An SU(N) antiferromagnet on a trigonal bipyramid

Each site has one of N colours A, B, …, and Pᵢⱼ swaps two sites. Enclose the lowest eigenvalue E₀ of
  (a) H = P₁₂ + P₁₃ + P₁₄ + P₁₅ + P₂₃ + P₂₄ + 4P₂₅ + P₃₄ + P₃₅, with N = 4
  (b) H = P₁₂ + P₁₃ + 3P₁₄ + 3P₁₅ + P₂₃ + 3P₂₄ + 3P₂₅ + 3P₃₄ + 3P₃₅, with N = 3
  (c) H = P₁₂ + P₁₃ + 2P₁₄ + 2P₁₅ + P₂₃ + 2P₂₄ + 2P₂₅ + 2P₃₄ + 2P₃₅, with N = 4

Bounds are rounded outwards (lower ones down, upper ones up). Percentages come from the rounded numbers as printed.

(a) Each swap is ±1, so E₀ ≥ −12. A group of sites is classified by Young diagrams of at most N rows, written by their row lengths. The sum of the swaps of a new site with the group equals the content of the new box, its column minus its row (Jucys and Murphy). Too few colours forbid the lowest contents. The swaps of two new sites with a group add up to their two contents minus their own swap, which must be 1 if their boxes share a row and −1 if they share a column. Split H into the left sides of
  (1/2)(P₁₂ + P₁₄ + P₁₅ + P₂₃ + P₃₄ + P₃₅) ≥ −2: adding 1 and 3 to {2, 4, 5} gives at least 1 − 3 − 1 from (1, 1, 1), −2 − 3 + 1 from (2, 1), −1 + 0 − 1 from (3)
  (1/2)(P₁₃ + P₁₄ + P₁₅ + P₂₃ + P₂₄ + P₂₅) ≥ −2: adding 1 and 2 to {3, 4, 5} gives at least 1 − 3 − 1 from (1, 1, 1), −2 − 3 + 1 from (2, 1), −1 + 0 − 1 from (3)
  (1/2)(P₁₂ + P₂₄ + P₂₅ + P₁₃ + P₃₄ + P₃₅) ≥ −2: adding 2 and 3 to {1, 4, 5} gives at least 1 − 3 − 1 from (1, 1, 1), −2 − 3 + 1 from (2, 1), −1 + 0 − 1 from (3)
  3P₂₅ ≥ −3
The shared terms add up: 3 + 1/2 + 1/2 = 4 for P₂₅; 1/2 + 1/2 = 1 for P₁₂, P₁₄, P₁₅, P₂₃, P₃₄, P₃₅, P₁₃, P₂₄. So E₀ ≥ −9.

For an upper bound, take the antisymmetric states of colours ABCD on sites 1, 2, 3 and 5; A on site 4. A swap is −1 within a group, and between groups its mean is the chance that the two colours agree. So ⟨H⟩ = −1 − 1 + 1/4 − 1 − 1 + 1/4 + 4·(−1) + 1/4 − 1 = −33/4 = −8.25.

Hence −9 ≤ E₀ ≤ −8.25, a gap of 6.7% of the trial energy's depth below the spectrum's mean (at 3). Numerically (uncertified) E₀ ≈ −8.6056, so the lower bound has 53% of the slack.

(b) Each swap is ±1, so E₀ ≥ −21. All the swaps within a group add up to the sum of its contents. Split H into the left sides of
  (5/2)(P₁₄ + P₂₄ + P₃₄ + P₁₅ + P₂₅ + P₃₅) ≥ −15/2: adding 4 and 5 to {1, 2, 3} gives at least 1 + 2 − 1 from (1, 1, 1), 0 − 2 − 1 from (2, 1), −1 + 0 − 1 from (3)
  (1/2)(P₁₂ + P₁₃ + P₁₄ + P₂₃ + P₂₄ + P₃₄) ≥ −1: the narrowest diagram has contents 0, −1, −2, 1
  (1/2)(P₁₂ + P₁₃ + P₁₅ + P₂₃ + P₂₅ + P₃₅) ≥ −1: the narrowest diagram has contents 0, −1, −2, 1
Here 5/2 + 1/2 = 3 for P₁₄, P₂₄, P₃₄, P₁₅, P₂₅, P₃₅; 1/2 + 1/2 = 1 for P₁₂, P₁₃, P₂₃. So E₀ ≥ −19/2 = −9.5.

For an upper bound, take the antisymmetric states of colours ABC on sites 1, 2 and 4; BC on sites 3 and 5. So ⟨H⟩ = −1 + 1/3 + 3·(−1) + 3·(1/3) + 1/3 + 3·(−1) + 3·(1/3) + 3·(1/3) + 3·(−1) = −19/3 ≤ −6.3333.

Hence −9.5 ≤ E₀ ≤ −6.3333, a gap of 24% of the trial energy's depth below the spectrum's mean (at 7). Numerically E₀ ≈ −9.0000, so the upper bound has 84% of the slack.

(c) Each swap is ±1, so E₀ ≥ −15. Split H into the left sides of
  (1/2)(P₁₂ + P₁₄ + P₁₅ + P₂₃ + P₃₄ + P₃₅) ≥ −2: adding 1 and 3 to {2, 4, 5} gives at least 1 − 3 − 1 from (1, 1, 1), −2 − 3 + 1 from (2, 1), −1 + 0 − 1 from (3)
  (1/2)(P₁₃ + P₁₄ + P₁₅ + P₂₃ + P₂₄ + P₂₅) ≥ −2: adding 1 and 2 to {3, 4, 5} gives at least 1 − 3 − 1 from (1, 1, 1), −2 − 3 + 1 from (2, 1), −1 + 0 − 1 from (3)
  (1/2)(P₁₂ + P₂₄ + P₂₅ + P₁₃ + P₃₄ + P₃₅) ≥ −2: adding 2 and 3 to {1, 4, 5} gives at least 1 − 3 − 1 from (1, 1, 1), −2 − 3 + 1 from (2, 1), −1 + 0 − 1 from (3)
  P₁₄ + P₂₄ + P₃₄ + P₁₅ + P₂₅ + P₃₅ ≥ −4: adding 4 and 5 to {1, 2, 3} gives at least 1 − 3 − 1 from (1, 1, 1), −2 − 3 + 1 from (2, 1), −1 + 0 − 1 from (3)
Here 1/2 + 1/2 = 1 for P₁₂, P₂₃, P₁₃; 1/2 + 1/2 + 1 = 2 for P₁₄, P₁₅, P₃₄, P₃₅, P₂₄, P₂₅. So E₀ ≥ −10.

For an upper bound, take the antisymmetric states of colours ABCD on sites 1, 2, 3 and 4; A on site 5. So ⟨H⟩ = −1 − 1 + 2·(−1) + 2·(1/4) − 1 + 2·(−1) + 2·(1/4) + 2·(−1) + 2·(1/4) = −15/2 = −7.5.

Hence −10 ≤ E₀ ≤ −7.5, a gap of 22% of the trial energy's depth below the spectrum's mean (at 15/4). Numerically E₀ ≈ −9.0000, so the upper bound has 60% of the slack.